Classical Heisenberg spins on the Shastry–Sutherland lattice, with J₁, J₂, J₃, J₄ and J₅

The infinite Shastry–Sutherland lattice has sites (1,−2), (−2,−1), (2,1), (−1,2), repeated with periods (6,0) and (0,6), with metric R² = x² + y². Each site has a classical unit vector S in three dimensions, and H = Σ J Sᵢ·Sⱼ, counting each pair once, with couplings labelled by symmetry class.

class | R² | example | pairs per site
1 | 8 | (4,−1) to (2,1) | 1/2
2 | 10 | (2,1) to (−1,2) | 2
3 | 20 | (−2,−1) to (2,1) | 1
4 | 32 | (1,−2) to (5,2) | 1/2
5 | 34 | (1,−2) to (−4,1) | 2

Bound the ground-state energy per site, E₀, for (J₁, J₂, J₃, J₄, J₅) = (−5, 1, 3, 2, −2), (12, 5, −2, 2, 1), (12, 7, 3, −2, 3) and (8, 3, 1, 6, 8).

Decimal bounds are rounded outwards (lower ones down, upper ones up). The field that saturates the spins is rounded up, and gaps come from the printed bounds.

The Luttinger–Tisza method relaxes |S| = 1 on every site to ⟨|S|²⟩ = 1 on average. The energy is then a quadratic form in Fourier modes, so E₀ ≥ min λ(k), where λ is the lowest eigenvalue of Λ = ½ Σ J e^(ik·r), summed over the separations r from one sublattice to another. Here k·r = ux + vy, and the sublattices are those of (2,1), (1,−2), (−1,2) and (−2,−1). The nonzero upper entries are
Λ₁₂ = Λ₃₄ = (1/2)J₂(e^(i(−u+3v)) + e^(i(−u−3v))) + (1/2)J₅(e^(i(5u+3v)) + e^(i(5u−3v)))
Λ₁₃ = Λ₂₄ = (1/2)J₂(e^(i(3u+v)) + e^(i(−3u+v))) + (1/2)J₅(e^(i(3u−5v)) + e^(i(−3u−5v)))
Λ₁₄ = (1/2)J₁ e^(i(2u−2v)) + (1/2)J₃(e^(i(2u+4v)) + e^(i(−4u−2v))) + (1/2)J₄ e^(i(−4u+4v))
Λ₂₃ = (1/2)J₁ e^(i(−2u−2v)) + (1/2)J₃(e^(i(4u−2v)) + e^(i(−2u+4v))) + (1/2)J₄ e^(i(4u+4v))

Symmetric points of the zone, with some exact eigenvalues, are:
k₁ = (0°, 0°): (J₁ − 4J₂ + 2J₃ + J₄ − 4J₅)/2, (−J₁ − 2J₃ − J₄)/2 (×2), (J₁ + 4J₂ + 2J₃ + J₄ + 4J₅)/2
k₂ = (30°, 0°)
k₃ = (30°, 30°): (J₁ − 2J₃ + J₄)/2 (×2), (2J₃ − J₁ − J₄)/2 (×2)

For (−5, 1, 3, 2, −2), in terms of each class's mean C = ⟨Sᵢ·Sⱼ⟩, the energy per site is E = −(5/2)C₁ + 2C₂ + 3C₃ + C₄ − 4C₅ ≥ −25/2. A squared sum of the spins a, b, c, … of a cluster is never negative, and averaging it over the cluster's symmetry images constrains these means. Brackets give the classes of its pairs. Elaborate squares can do better than simple ones, but are listed only where they match the best bound from λ.
On the 4-site cluster a (1,−2), b (4,−1), c (2,1), d (−1,2) [bc in class 1; ab, ac, cd in 2; ad in 3; bd in 5], ⟨|a − b + c + d|²⟩ = 4 − 2C₁ + 2C₂ + 2C₃ − 2C₅, so L₁ = 2 − C₁ + C₂ + C₃ − C₅ ≥ 0.
On the triangle a (−2,−1), b (2,1), c (1,4) [bc in 2; ab in 3; ac in 5], L₂ = ⟨|a + b − c|²⟩ = 3 − 2C₂ + 2C₃ − 2C₅ ≥ 0.
On a (4,−1), b (2,1), c (−1,2), d (1,4) [ab, cd in 1; bc, bd in 2; ac, ad in 5], L₃ = ⟨|b + c + d − 2a|²⟩ = 7 − 2C₁ + 4C₂ − 8C₅ ≥ 0. So E + 15/2 = (9/4)L₁ + (3/8)L₂ + (1/8)L₃ + (1 + C₄) ≥ 0.
In floating point, λ = −3/2, −4.6098, −9/2 at the symmetric points. The least found is −6, at k = (20°, 0°). A grid of N steps along each reciprocal period misses at most B(2π/N)²/8, where B sums bounds on Λ's second derivatives in those phases. With B = 67/9, the grids N = 8, 64, 8192 (refined only where needed, in interval arithmetic) have the least λ = −5.9082, −5.9986, −6, and so prove E₀ ≥ −6.49, −6.0076, −6.0001, in 0.3 s.
Coplanar spins at azimuth k·r + φ on the site at r (one φ for each sublattice), with k = (20°, 0°), φ = (0°, −100°, 0°, −100°), all at polar angle 90° (as whenever none is given), have C = (1/2, 0, −1/4, −1, 3/4) and E = −6. So −6.0001 ≤ E₀ ≤ −6. Relative to the size of the upper bound, the gaps were 108% (bonds), 25% (squares) and 0.0017% (Luttinger–Tisza, all from the grid and rounding). The lower bound used only ⟨|S|²⟩ = 1, so it holds for every mode. The uniform mode has eigenvalue −1/2, so at magnetization M, E ≥ −6.0001 + 5.5001M², and a field h ≥ 11.01, which adds −hM, saturates the spins.

For (12, 5, −2, 2, 1), E = 6C₁ + 10C₂ − 2C₃ + C₄ + 2C₅ ≥ −21.
On the sites of L₃, ⟨|a + b + c + d|²⟩ = 4 + 4C₁ + 4C₂ + 4C₅, so L₄ = 1 + C₁ + C₂ + C₅ ≥ 0.
On the rhombus a (1,−2), b (4,−1), c (2,1), d (5,2) [bc in 1; ab, ac, bd, cd in 2; ad in 4], ⟨|a + 2b + 2c + d|²⟩ = 10 + 8C₁ + 16C₂ + 2C₄, so L₅ = 5 + 4C₁ + 8C₂ + C₄ ≥ 0. So E + 9 = 2L₄ + L₅ + 2(1 − C₃) ≥ 0.
Here λ = −7, −6.4031, −9 at the symmetric points. The least found is −9, at k₃.
Coplanar spins with k = (30°, 30°), φ = (0°, 180°, 120°, 180°) have C = (−1, 0, 1, −1, 0) and E = −9. So E₀ = −9. The gaps were 133% (bonds) and 0 (squares).

For (12, 7, 3, −2, 3), E = 6C₁ + 14C₂ + 3C₃ − C₄ + 6C₅ ≥ −30.
On the square a (1,−2), b (−2,−1), c (2,1), d (−1,2) [ab, ac, bd, cd in 2; ad, bc in 3], ⟨|a + b + c + d|²⟩ = 4 + 8C₂ + 4C₃, so L₆ = 1 + 2C₂ + C₃ ≥ 0. So E + 12 = 6L₄ + 3L₆ + 2(1 + C₂) + (1 − C₄) ≥ 0.
Here λ = −12, −8.0623, −2 at the symmetric points. The least found is −12, at k₁.
Collinear spins with k = (0°, 0°), φ = (0°, 180°, 180°, 0°) have C = (1, −1, 1, 1, −1) and E = −12. So E₀ = −12. The gaps were 150% (bonds) and 0 (squares).

For (8, 3, 1, 6, 8), E = 4C₁ + 6C₂ + C₃ + 3C₄ + 16C₅ ≥ −30.
On (4,−1), (−1,2), (1,4) [bc in 1; ab, ac in 5], ⟨|2a + b + c|²⟩ = 6 + 2C₁ + 8C₅, so L₇ = 3 + C₁ + 4C₅ ≥ 0.
On (1,−2), (2,1), (5,2) [ab, bc in 2; ac in 4], L₈ = ⟨|a + b + c|²⟩ = 3 + 4C₂ + 2C₄ ≥ 0. So E + 17 = L₆ + 4L₇ + L₈ + (1 + C₄) ≥ 0.
Here λ = −14, −5.0990, −6 at the symmetric points. The least found is −16.0071, at k = (11.3°, 0°). With B = 188/9, the grids N = 8, 64, 8192 have the least λ = −15.5866, −16.0071, −16.0071, and so prove E₀ ≥ −17.2, −16.033, −16.0072.
Coplanar spins with k = (0°, −11.3°), φ = (0°, 180°, 96.2°, −83.8°) have C = (0.481754, −0.370559, −0.073783, −0.629320, −0.859315) and E ≤ −16.0071. So −16.0072 ≤ E₀ ≤ −16.0071. The gaps were 87% (bonds), 6.2% (squares) and 0.00062% (Luttinger–Tisza, all from the grid and rounding).